An electron in a layer with an electric field and a magnetic field: Temple and Lehmann bounds

In effective atomic units, H = −½ d²/dz² + 0.02z + 0.00125z² acts in the 1D continuum region 0 < z < 10, with ψ = 0 on both walls. The electric force is 0.02, towards the left wall. A magnetic field B = 0.05 lies in the plane of the walls, and the momentum along them centres its parabola at z = 0. Enclose E, the lowest level.

Bounds, including intermediate ones, are rounded outwards (lower ones down, upper ones up). Gaps and percentages come from the printed numbers.

If E < ρ ≤ E₂, the second level, then (H − E)(H − ρ) ≥ 0. That gives Temple's E ≥ ⟨H⟩ − variance/(ρ − ⟨H⟩) whenever ⟨H⟩ < ρ. Since 0.02z + 0.00125z² ≥ 0, and the second level without it is at least 0.1973, E₂ ≥ 0.1973. For a higher floor, a polynomial with one node whose local energy Hψ/ψ is proved to exceed 0.341 shows that E₂ does too. Rounding down, take ρ = 0.34.

Put z = 10x and write ψ = f(x). On 0 < x < 1,
  Hf = [−f″ + (40x + 25x²)f]/200.
The measure is dx, and f needs f(0) = 0 and f(1) = 0. The first three basis functions are
  f₁ = x − x²,  Hf₁ = 1/100 + (1/5)x² − (3/40)x³ − (1/8)x⁴
  f₂ = x² − x³,  Hf₂ = −1/100 + (3/100)x + (1/5)x³ − (3/40)x⁴ − (1/8)x⁵
  f₃ = x³ − x⁴,  Hf₃ = −(3/100)x + (3/50)x² + (1/5)x⁴ − (3/40)x⁵ − (1/8)x⁶
i, j | ⟨fᵢ, fⱼ⟩ | ⟨fᵢ, Hfⱼ⟩ | ⟨Hfᵢ, Hfⱼ⟩
1, 1 | 1/30 | 13/2100 | 13093/10080000
1, 2 | 1/60 | 39/11200 | 1943/2240000
2, 2 | 1/105 | 593/252000 | 20081/27720000
1, 3 | 1/105 | 551/252000 | 17441/27720000
2, 3 | 1/168 | 827/504000 | 51/88000
3, 3 | 1/252 | 857/693000 | 922591/1801800000

Alone, f₁ has ⟨H⟩ = 13/70 ≈ 0.18571 and variance 0.0044775. Subtracting 0.0044775/0.15429 ≈ 0.02902 gives E ≥ 0.1566.
The 2×2 secular equation 672000ε² − 361120ε + 41353 = 0 has roots 0.16546 and 0.37193 (rounded up), so E ≤ 0.16546. Lehmann's vector, which maximizes the Temple bound, is near
  f = 2f₁ − f₂ = 2x − 3x² + x³,
  Hf = 3/100 − (3/100)x + (2/5)x² − (7/20)x³ − (7/40)x⁴ + (1/8)x⁵,
with ⟨H⟩ = 3323/19200 ≈ 0.17307 and variance 0.002207. Subtracting 0.002207/0.1669 ≈ 0.01322 gives E ≥ 0.1598.
The 3×3 secular equation ε³ − 1.191212ε² + 0.4073587ε − 0.03931900 ≈ 0 has roots 0.16546, 0.35350 and 0.67226 (rounded up), so E ≤ 0.16546. Lehmann's vector is near
  f = 2f₁ + f₂ − 2f₃ = 2x − x² − 3x³ + 2x⁴,
  Hf = 1/100 + (9/100)x + (7/25)x² + (1/20)x³ − (29/40)x⁴ + (1/40)x⁵ + (1/4)x⁶,
with ⟨H⟩ = 60803/347600 ≈ 0.17492 and variance 0.001988. Subtracting 0.001988/0.1651 ≈ 0.01204 gives E ≥ 0.1628.

More polynomials close the gap, which is given relative to Δ = E₂ − E ≈ 0.178:
functions | Ritz upper | Temple with Ritz's vector | Lehmann lower | gap/Δ | seconds
1 | 0.186 | 0.156 | 0.156 | 0.17 | 0.003
2 | 0.1655 | 0.1530 | 0.1598 | 0.032 | 0.002
3 | 0.1655 | 0.1529 | 0.1632 | 0.013 | 0.003
4 | 0.16427 | 0.16295 | 0.16413 | 7.9e-4 | 0.006
6 | 0.164175 | 0.164113 | 0.164158 | 9.6e-5 | 0.008
8 | 0.164172821 | 0.164172638 | 0.164172757 | 3.6e-7 | 0.02
11 | 0.164172818899 | 0.164172818842 | 0.164172818882 | 9.6e-11 | 0.02

The lower bound that each floor gives, with three functions:
floor | ρ | Lehmann
potential's minimum | 0.1973 | 0.11999
local energy | 0.341 | 0.16330
At ρ = 0.34, raising the lower bound from 0.1632 to 0.164172818882 closes 42% of the 3-function gap.

Local-energy bounds on the same level with ∂ψ/∂z = −σψ at z = 10:
σ | lower | upper
0 | 0.16150 | 0.16151
0.1 | 0.16193 | 0.16194
1 | 0.16326 | 0.16327
∞ (ψ = 0) | 0.16417 | 0.16418